Grand potential of free fermions on the close-packed triangular bilayer with two types of bond at T = 1

The infinite close-packed triangular bilayer has sites A and B in each cell (r₁,r₂). With a bare letter meaning cell 0, the bonds of type 1 are the translates of A–A(1,0), A–A(0,1), A–A(1,−1), A–B, A–B(−1,0), B–B(1,0), B–B(0,1) and B–B(1,−1); those of type 2 are the translates of A–B(0,−1). Spinless fermions hop with the one-particle matrix h, whose elements are −3 on type 1 and −1 on type 2, with site energies 1 measured from the chemical potential. With Boltzmann's constant 1, bound W = 1/2 − T ln 2 − Ω, where Ω is the grand potential per site.

Bounds are rounded outwards (lower ones down, upper ones up), and the gaps between them come from the printed numbers.

Over h's eigenvalues ε, Ω = ⟨ε⟩/2 − T⟨ln 2cosh(ε/2T)⟩. So W is the mean of g(x) = ln cosh((1/2)√x) over the spectrum of x = h². As a sum of T ln(1 + x/ν²) over Matsubara frequencies ν, g has derivatives of alternating sign. The largest absolute row sum of h is 26, so x ≤ 676.

Summing the squares in a row of hᵏ gives the diagonal of h²ᵏ.
h²: 8×3² + 2×1² = 74; h⁴: 74² + 36² + 34² + 2×24² + 2×21² + 12×18² + 4×15² + 6×9² + 2×6² = 15308.

For k = 0, 1, …, the moments mₖ = ⟨xᵏ⟩ begin 1, 74, 15308, 5193698, 2179141220, 1001849535224. The means of (676 − x)xᵏ begin 602, 34716, 5154510, 1331798628, 471249929496.

A Gauss, Radau or Lobatto rule replaces the spectrum by a few weighted nodes with the same moments up to order K, fixing none, one or both ends of x's range as nodes. The others are the roots of a polynomial that is orthogonal under the weight which vanishes at those ends. The rule integrates a Hermite interpolant of g, whose remainder has one sign, so rules with a node at 0 give lower bounds and the others upper bounds.
K = 1: Lobatto gives (301/338) g(0) + (37/338) g(676), so W ≥ 1.347.
   Gauss gives g(74), so W ≤ 3.609.
K = 2: Radau gives 0.6423 g(0) + 0.3577 g(7654/37), so W ≥ 2.324.
   Radau gives 0.97359 g(57.668) + 0.026413 g(676) ≈ 3.0223 + 0.3251, so W ≤ 3.348.
K = 3: Lobatto gives 0.5447 g(0) + 0.4432 g(148.5) + 0.01212 g(676) ≈ 0 + 2.393 + 0.149, so W ≥ 2.542.
   Gauss, from the roots of 4916x² − 2030453x + 74999394, gives 0.9003 g(41.01) + 0.09967 g(372.0) ≈ 2.2602 + 0.8921, so W ≤ 3.153.
K = 4: Radau, from the roots of x² − 545.0132x + 42558.98, gives 0.4120 g(0) + 0.536115 g(94.4592) + 0.051845 g(450.55) ≈ 0 + 2.23368 + 0.51430, so W ≥ 2.747.
   Radau, from the roots of x² − 328.2x + 10362, gives 0.8584 g(35.39) + 0.13595 g(292.8) + 0.0056457 g(676) ≈ 1.961 + 1.069 + 0.069, so W ≤ 3.099.

Gaps are relative to the last row's midpoint, W ≈ 2.92, and some odd K are skipped.
K | W ≥ | W ≤ | gap/W
5 | 2.791 | 3.023 | 7.9%
6 | 2.846 | 3.000 | 5.3%
7 | 2.863 | 2.970 | 3.7%
8 | 2.888 | 2.961 | 2.5%
10 | 2.905 | 2.942 | 1.3%
12 | 2.913 | 2.932 | 0.65%
14 | 2.9181 | 2.9275 | 0.32%
16 | 2.9201 | 2.9252 | 0.17%
18 | 2.9212 | 2.9239 | 0.092%
20 | 2.9218 | 2.9233 | 0.051%
These rules and 20 exact moments took 0.2 s. The high-temperature series begins with about 9.250 − 79.73 + 1803 − 57424 ≈ −55691, with growing terms. Over a range of T, K = 8 gives:
T | W ≥ | W ≤
4 | 1.71368 | 1.71387
2 | 2.404 | 2.416
1 | 2.888 | 2.961
1/2 | 3.146 | 3.295
1/4 | 3.276 | 3.468

Now reverse the hopping's sign on the B–B(0,1) bonds.
At A, h²: 8×3² + 2×1² = 74; h⁴: 74² + 24² + 2×21² + 11×18² + 16² + 4×15² + 12² + 6×9² + 2×6² = 12356.
At B, h²: 8×3² + 2×1² = 74; h⁴: 74² + 2×27² + 24² + 2×21² + 11×18² + 16² + 2×15² + 12² + 6×9² + 2×6² = 13364.
The moments become 1, 74, 12860, 3146882, 903863684, 281821377464, …, first differing at m₂. With the same K for both models, it takes K = 10 to prove that this lowers Ω, by W ≥ 2.952 against the old bound, W ≤ 2.942.